Classical Heisenberg spins on the ruby lattice, with J₁, J₂ and J₃

The infinite ruby lattice has sites (−1,−1), (2,−1), (1,1), (3,1), (−1,2), (1,3), repeated with periods (5,0) and (0,5), with metric R² = x² + xy + y². Each site has a classical unit vector S in three dimensions, and H = Σ J Sᵢ·Sⱼ, counting each pair once, with couplings labelled by symmetry class.

class | R² | example | pairs per site
1 | 3 | (2,−1) to (1,1) | 1
2 | 4 | (1,1) to (3,1) | 1
3 | 7 | (4,−1) to (1,1) | 1

Bound the ground-state energy per site, E₀, for (J₁, J₂, J₃) = (−10, 7, −2), (3, −1, −2), (4, 1, 2) and (6, 1, −5).

The Luttinger–Tisza method relaxes |S| = 1 on every site to ⟨|S|²⟩ = 1 on average. The energy is then a quadratic form in Fourier modes, so E₀ ≥ min λ(k), where λ is the lowest eigenvalue of Λ = ½ Σ J e^(ik·r), summed over the separations r from one sublattice to another. Here k·r = ux + vy, and the sublattices are those of (1,1), (1,3), (3,1), (2,−1), (−1,2) and (−1,−1). The nonzero upper entries are
Λ₁₂ = Λ₅₆ = (1/2)J₂ e^(2iv)
Λ₁₃ = Λ₄₆ = (1/2)J₂ e^(2iu)
Λ₁₄ = Λ₃₆ = (1/2)J₁ e^(i(u−2v))
Λ₁₅ = Λ₂₆ = (1/2)J₁ e^(i(−2u+v))
Λ₁₆ = (1/2)J₃(e^(i(3u−2v)) + e^(i(−2u+3v)))
Λ₂₃ = Λ₄₅ = (1/2)J₂ e^(i(2u−2v))
Λ₂₄ = Λ₃₅ = (1/2)J₁ e^(i(u+v))
Λ₂₅ = (1/2)J₃(e^(i(3u−v)) + e^(i(−2u−v)))
Λ₃₄ = (1/2)J₃(e^(i(−u+3v)) + e^(i(−u−2v)))

Symmetric points of the zone, with some exact eigenvalues, are:
k₁ = (0°, 0°): (J₁ − J₂ − 2J₃)/2 (×2), J₂ − J₁ − J₃, (2J₃ − J₁ − J₂)/2 (×2), J₁ + J₂ + J₃
k₂ = (36°, 0°): (−J₁ − J₂)/2, (J₁ − J₂)/2, and four more
k₃ = (−24°, 24°): (J₃ − 2J₁ − J₂)/2, (2J₁ − J₂ − J₃)/2, and four more

For (−10, 7, −2), in terms of each class's mean C = ⟨Sᵢ·Sⱼ⟩, the energy per site is E = −10C₁ + 7C₂ − 2C₃ ≥ −19. A squared sum of the spins a, b, c, … of a cluster is never negative, and averaging it over the cluster's symmetry images constrains these means. Brackets give the classes of its pairs.
On the equilateral triangle a (1,1), b (3,1), c (1,3) [all pairs in class 2], ⟨|a + b + c|²⟩ = 3 + 6C₂, so L₁ = 1 + 2C₂ ≥ 0.
On the rectangle a (2,−1), b (4,−1), c (1,1), d (3,1) [ac, bd in class 1; ab, cd in 2; ad, bc in 3], ⟨|c + d − a − b|²⟩ = 4 − 4C₁ + 4C₂ − 4C₃, so L₂ = 1 − C₁ + C₂ − C₃ ≥ 0. So E + 25/2 = (5/2)L₁ + 2L₂ + 8(1 − C₁) ≥ 0.
In floating point, λ = −13/2, −11.8975, −25/2 at the symmetric points. The least found is −25/2, at k₃.
Coplanar spins at azimuth k·r + φ on the site at r (one φ for each sublattice), with k = (48°, 24°), φ = (0°, 72°, 144°, 0°, 72°, 144°), all at polar angle 90° (as whenever none is given), have C = (1, −1/2, −1/2) and E = −25/2. So E₀ = −25/2. Relative to the size of the upper bound, the gaps were 52% (bonds) and 0 (squares). The lower bound used only ⟨|S|²⟩ = 1, so it holds for every mode. The uniform mode has eigenvalue −5, so at magnetization M, E ≥ −25/2 + (15/2)M², and a field h ≥ 15, which adds −hM, saturates the spins.

For (3, −1, −2), E = 3C₁ − C₂ − 2C₃ ≥ −6.
On the sites of L₂, ⟨|a − b + c − d|²⟩ = 4 + 4C₁ − 4C₂ − 4C₃, so L₃ = 1 + C₁ − C₂ − C₃ ≥ 0. So E + 7/2 = (1/2)L₁ + 2L₃ + (1 + C₁) ≥ 0.
Here λ = −3, −3.4142, −7/2 at the symmetric points. The least found is −7/2, at k₃.
Coplanar spins with k = (24°, −24°), φ = (0°, −72°, 72°, 108°, −108°, 180°) have C = (−1, −1/2, 1/2) and E = −7/2. So E₀ = −7/2. The gaps were 71% (bonds) and 0 (squares).

For (4, 1, 2), E = 4C₁ + C₂ + 2C₃ ≥ −7.
On (2,−1), (1,1), (3,1) [ab in 1; bc in 2; ac in 3], ⟨|2a + b + c|²⟩ = 6 + 4C₁ + 2C₂ + 4C₃, so L₄ = 3 + 2C₁ + C₂ + 2C₃ ≥ 0. So E + 5 = L₄ + 2(1 + C₁) ≥ 0.
Here λ = −5, −3.6949, −7/2 at the symmetric points. The least found is −5, at k₁.
Collinear spins with k = (0°, 0°), φ = (0°, 0°, 0°, 180°, 180°, 180°) have C = (−1, 1, −1) and E = −5. So E₀ = −5. The gaps were 40% (bonds) and 0 (squares).

For (6, 1, −5), E = 6C₁ + C₂ − 5C₃ ≥ −12. Better, E + 9 = 3L₁ + 5L₃ + (1 + C₁) ≥ 0.
Here λ = −17/2, −8.8551, −9 at the symmetric points. The least found is −9, at k₃.
Coplanar spins with k = (24°, −24°), φ = (0°, −72°, 72°, 108°, −108°, 180°) have C = (−1, −1/2, 1/2) and E = −9. So E₀ = −9. The gaps were 33% (bonds) and 0 (squares).